A trapped atom with Weyl spin–orbit coupling

A spin-½ particle in three continuum dimensions has H = ½p² + ½r² + ½σ·p + ½σ·L, with Pauli matrices σ and ħ = m = 1. Enclose E, the third level of total angular momentum J = 5/2.

Bounds, including intermediate ones, are rounded outwards (lower ones down, upper ones up). Relative gaps come from the printed numbers.

The oscillator states (n, ℓ) in this sector have ℓ = 2 or 3, and energy 2n + ℓ + 3/2. On them σ·L = 2 and −4. The term in σ·p joins (n, 2) to (n, 3), with the squared element 0.25(n + 7/2), and (n, 3) to (n + 1, 2), with 0.25(n + 1). The sector is a chain with energies aᵢ and bonds bᵢ from i to i + 1:
i | n, ℓ | aᵢ | bᵢ²
0 | 0, 2 | 4.5 | 0.875
1 | 0, 3 | 2.5 | 0.25
2 | 1, 2 | 6.5 | 1.125
3 | 1, 3 | 4.5 | 0.5
4 | 2, 2 | 8.5 | 1.375
5 | 2, 3 | 6.5 | 0.75
6 | 3, 2 | 10.5 | 1.625
7 | 3, 3 | 8.5 | 1
8 | 4, 2 | 12.5 | 1.875
9 | 4, 3 | 10.5 | 1.25

Cutting the chain gives upper bounds. For lower bounds, Cauchy–Schwarz trades each bond b of the tail for shifts −w and −b²/w of its two sites. If the tail then stays above ε, there are at most as many levels below ε as negative pivots dᵢ = aᵢ − ε − bᵢ²/dᵢ₊₁.

Keep 4 sites, with w alternating between 0.19 and 0.95 from b₃ on. Site 4 becomes 8.5 − 0.95 − 0.5/0.19 ≥ 4.9184, and site 5 becomes 6.5 − 0.19 − 1.375/0.95 ≥ 4.8626. Every two sites these rise by 0.68 and 1.7. At ε = 4.8603:
  d₃ = −0.3603 − 0.19 ≈ −0.5503
  d₂ = 1.6397 + 1.125/0.5503 ≈ 3.684
  d₁ = −2.3603 − 0.25/3.684 ≈ −2.42816
  d₀ = −0.3603 + 0.875/2.42816 ≈ 0.000055
With two negative pivots, E ≥ 4.8603. The plain cut at ε = 4.8624 has
  d₃ = −0.3624
  d₂ = 1.6376 + 1.125/0.3624 ≈ 4.742
  d₁ = −2.3624 − 0.25/4.742 ≈ −2.41512
  d₀ = −0.3624 + 0.875/2.41512 ≈ −0.000099
With three negative pivots, E ≤ 4.8624.

Keep 8 sites, with w alternating between 0.14 and 0.35 from b₇ on. Site 8 becomes 12.5 − 0.35 − 1/0.14 ≥ 5.00714285, and site 9 becomes 10.5 − 0.14 − 1.875/0.35 ≥ 5.00285714. Every two sites these rise by 0.21 and 1.3. At ε = 4.86040155:
  d₇ = 3.63959845 − 0.14 ≈ 3.4995985
  d₆ = 5.63959845 − 1.625/3.4995985 ≈ 5.1752595
  d₅ = 1.63959845 − 0.75/5.1752595 ≈ 1.49467818
  d₄ = 3.63959845 − 1.375/1.49467818 ≈ 2.71966798
  d₃ = −0.36040155 − 0.5/2.71966798 ≈ −0.5442475208
  d₂ = 1.63959845 + 1.125/0.5442475208 ≈ 3.706672634
  d₁ = −2.36040155 − 0.25/3.706672634 ≈ −2.4278474846
  d₀ = −0.36040155 + 0.875/2.4278474846 ≈ 0.0000000014
With two negative pivots, E ≥ 4.86040155. The plain cut at ε = 4.86040174 has
  d₇ = 3.63959826
  d₆ = 5.63959826 − 1.625/3.6396 ≈ 5.19312
  d₅ = 1.63959826 − 0.75/5.19312 ≈ 1.495176
  d₄ = 3.63959826 − 1.375/1.495176 ≈ 2.71997
  d₃ = −0.36040174 − 0.5/2.71997 ≈ −0.544227
  d₂ = 1.63959826 + 1.125/0.544227 ≈ 3.7067504
  d₁ = −2.36040174 − 0.25/3.7067504 ≈ −2.42784626
  d₀ = −0.36040174 + 0.875/2.42784626 ≈ −0.0000000068
With three negative pivots, E ≤ 4.86040174.

In exact arithmetic, with gaps relative to the oscillator energy 1:
sites | first w | lower | upper | relative gap | seconds
3 | 2.8 | 3.8 | 6.6 | 2.8 | 0.03
4 | 0.19 | 4.8603 | 4.8624 | 0.0021 | 0.03
5 | 0.93 | 4.86039 | 4.86083 | 4.4e-4 | 0.04
6 | 0.15 | 4.860399 | 4.860449 | 5.0e-5 | 0.04
8 | 0.14 | 4.86040155 | 4.86040174 | 1.9e-7 | 0.04
10 | 0.14 | 4.86040155527 | 4.86040155550 | 2.3e-10 | 0.04

The eigenstate's weights on sites 0 to 7 are about 0.8602, 0.1277, 0.0023, 0.0088, 6.0e-4, 3.7e-4, 1.0e-5 and 1.4e-6 (uncertified).

The lowest level at four values of J:
J | without σ·p | lower | upper
1/2 | 1.5 | 0.83383 | 0.83384
3/2 | 2 | 1.50276 | 1.50277
5/2 | 2.5 | 2.07568 | 2.07569
7/2 | 3 | 2.61541 | 2.61542
Of these, J = 1/2 is the lowest.